Handy–Bessis bounds for a superconducting island with Josephson energy −5 cos φ − 4 cos 4φ

A superconducting island has H = 4n² + V in units of its charging energy e²/2C, with V = −5 cos φ − 4 cos 4φ. The phase φ has period 2π, and n = −i d/dφ counts Cooper pairs, with no cut-off. Bound the lowest level, E₀.

Bounds, including derived ones, are rounded outwards (lower ones down, upper ones up). Widths come from the printed numbers.

The lowest state has no node, so cₜ = ∫ψ cos tφ dφ are the moments of a positive measure. For a test function h, (H − E)h = R with
  R = −4h″ + (−5 cos φ − 4 cos 4φ − E)h.
At E = E₀, ∫Rψ dφ = 0. Taking h = cos tφ gives
  −2cₜ₊₄ − 2.5cₜ₊₁ + [4t² − E]cₜ − 2.5cₜ₋₁ − 2cₜ₋₄ = 0
With c₀ = 1, in terms of E, c₁, c₂ and c₃,
  c₄ = −0.25E − 1.25c₁
  c₅ = −1.25 + 2c₁ − 0.5Ec₁ − 1.25c₂ − c₃
  c₆ = −1.25c₁ + 7c₂ − 0.5Ec₂ − 1.25c₃
  c₇ = (5E + 9c₁ − 20c₂ + 288c₃ − 8Ec₃)/16
  c₈ = (9 − 128E + 2E² − 680c₁ + 20Ec₁ + 25c₂)/16

Their Toeplitz matrix must be positive. Where that fails, some h has R > 0, which the integral above forbids at E₀. At E = −4,
  h = 13 + 4 cos φ + 2 cos 2φ + cos 4φ
  h″ = −4 cos φ − 8 cos 2φ − 16 cos 4φ
  R = 40 − 38 cos φ + 26 cos 2φ − 15.5 cos 3φ + 16 cos 4φ − 10.5 cos 5φ − 4 cos 6φ − 2 cos 8φ
R is positive, with minimum 7.0 at φ ≈ ±1.01. As h > 0 too, the local energy E + R/h exceeds E, and E₀ > −4 (Barta).
At E = −2.35,
  h = 1650 + 1420 cos φ + 234 cos 2φ + 95 cos 3φ + 105 cos 4φ + 30 cos 5φ + 4 cos 6φ + cos 7φ + cos 8φ
  h″ = −1420 cos φ − 936 cos 2φ − 855 cos 3φ − 1680 cos 4φ − 750 cos 5φ − 144 cos 6φ − 49 cos 7φ − 64 cos 8φ
  R = 117.5 − 68 cos φ + 30.4 cos 2φ − 46.25 cos 3φ + 52.25 cos 4φ − 42 cos 5φ + 39.9 cos 6φ − 4.15 cos 7φ + 45.85 cos 8φ − 62.5 cos 9φ − 8 cos 10φ − 2 cos 11φ − 2 cos 12φ
R is positive, with minimum 5.7 at φ ≈ ±0.596. Also h > 0, so E₀ > −2.35.
At E = −2.1,
  h = −484 − 440 cos φ − 73 cos 2φ − 30 cos 3φ − 30 cos 4φ − 10 cos 5φ − cos 6φ
  h″ = 440 cos φ + 292 cos 2φ + 270 cos 3φ + 480 cos 4φ + 250 cos 5φ + 36 cos 6φ
  R = 143.6 − 1.5 cos φ + 1.7 cos 2φ − 5.5 cos 3φ + 53 cos 4φ − 63.5 cos 5φ + 24.9 cos 6φ + 62.5 cos 7φ + 60 cos 8φ + 20 cos 9φ + 2 cos 10φ
R is positive, with minimum 9.8 at φ ≈ ±0.404. Here h < 0, so the local energy E + R/h is below E, and E₀ < −2.1.
At E = −2.27,
  h = −1584 − 1410 cos φ − 230 cos 2φ − 97 cos 3φ − 100 cos 4φ − 30 cos 5φ − 4 cos 6φ − cos 7φ − cos 8φ
  h″ = 1410 cos φ + 920 cos 2φ + 873 cos 3φ + 1600 cos 4φ + 750 cos 5φ + 144 cos 6φ + 49 cos 7φ + 64 cos 8φ
  R = 129.32 − 91.7 cos φ + 33.4 cos 2φ − 65.19 cos 3φ + 28.5 cos 4φ + 11.9 cos 5φ − 47.58 cos 6φ + 8.23 cos 7φ − 55.77 cos 8φ + 62.5 cos 9φ + 8 cos 10φ + 2 cos 11φ + 2 cos 12φ
R is positive, with minimum 8.1 at φ ≈ ±0.212. Here h < 0, so the local energy E + R/h is below E, and E₀ < −2.27.
The table has the best bounds found as more moments are used, each with an exactly checked h. Diagonalization guides the search for E. The interval's width is relative to the first excitation energy, E₁ − E₀ ≈ 5.76.

moments up to | largest parity block | E₀ | width | seconds
harmonic 4 | 3 | [−9.1, 7.7] | 2.9 | 0.02
harmonic 6 | 4 | [−6.3, 2.0] | 1.4 | 0.02
harmonic 8 | 5 | [−3.4, −0.5] | 0.50 | 0.02
harmonic 10 | 6 | [−2.47, −2.15] | 0.056 | 0.03
harmonic 12 | 7 | [−2.336, −2.285] | 0.0089 | 0.03
harmonic 14 | 8 | [−2.3122, −2.3094] | 4.9×10⁻⁴ | 0.04
harmonic 16 | 9 | [−2.31095, −2.31064] | 5.4×10⁻⁵ | 0.05
harmonic 20 | 11 | [−2.31079537, −2.31079446] | 1.6×10⁻⁷ | 0.07

E₀ is concave in the coefficient of cos φ in V, with slope ⟨cos φ⟩. The same method gives E₀ ≥ −2.4467601 at −5.2 and E₀ ≥ −2.1765732 at −4.8. The chords to E₀ ≤ −2.31079446 at −5 put ⟨cos φ⟩ in [0.6711, 0.6799], and diagonalization gives 0.6756.

Perturbation theory about the free island multiplies its lowest state by 1 + h₁ + h₂ + …, with
  h₁ = (20 cos φ + cos 4φ)/16
  h₂ = (18000 cos 2φ + 6800 cos 3φ + 2448 cos 5φ + 45 cos 8φ)/92160
Its energy term vanishes at order 3. Its partial sums, of the terms as rounded, compare with the best bounds on E₀ as follows.

order | energy term | sum | (sum − nearer bound)/(E₁ − E₀)
0 and 1 | 0 | 0 | 0.40
2 | −3.25 | −3.250 | −0.16
4 | ≈ 2.107 | −1.143 | 0.20
5 | ≈ −0.074 | −1.217 | 0.19
6 | ≈ −3.015 | −4.232 | −0.33

Let E* be the lowest level for V = −2.5 cos φ − 4 cos 4φ. With test functions h,
  R = −4h″ + (−2.5 cos φ − 4 cos 4φ − E)h
  −2cₜ₊₄ − 1.25cₜ₊₁ + [4t² − E]cₜ − 1.25cₜ₋₁ − 2cₜ₋₄ = 0
  c₄ = −0.25E − 0.625c₁
  c₅ = −0.625 + 2c₁ − 0.5Ec₁ − 0.625c₂ − c₃
  c₆ = −0.625c₁ + 7c₂ − 0.5Ec₂ − 0.625c₃
At E = −1,
  h = 8700 + 4800 cos φ + 500 cos 2φ + 300 cos 3φ + 540 cos 4φ + 100 cos 5φ + cos 6φ
  h″ = −4800 cos φ − 2000 cos 2φ − 2700 cos 3φ − 8640 cos 4φ − 2500 cos 5φ − 36 cos 6φ
  R = 1620 + 825 cos φ + 1123 cos 2φ + 200 cos 3φ − 200 cos 4φ − 176.25 cos 5φ − 980 cos 6φ − 601.25 cos 7φ − 1080 cos 8φ − 200 cos 9φ − 2 cos 10φ
R is positive, with minimum 84 at φ ≈ ±0.902. Also h > 0, so E* > −1.
At E = −0.6,
  h = −16000 − 9000 cos φ − 700 cos 2φ − 560 cos 3φ − 1000 cos 4φ − 200 cos 5φ − cos 6φ
  h″ = 9000 cos φ + 2800 cos 2φ + 5040 cos 3φ + 16000 cos 4φ + 5000 cos 5φ + 36 cos 6φ
  R = 3650 + 995 cos φ + 1732 cos 2φ − 371 cos 3φ + 350 cos 4φ − 868.75 cos 5φ + 1505.4 cos 6φ + 1121.25 cos 7φ + 2000 cos 8φ + 400 cos 9φ + 2 cos 10φ
R is positive, with minimum 140 at φ ≈ ±1.28. Here h < 0, so the local energy E + R/h is below E, and E* < −0.6.
Moments up to harmonic 20 put E* in [−0.81402904, −0.81402829], and E* − E₀ in [1.49676542, 1.49676708].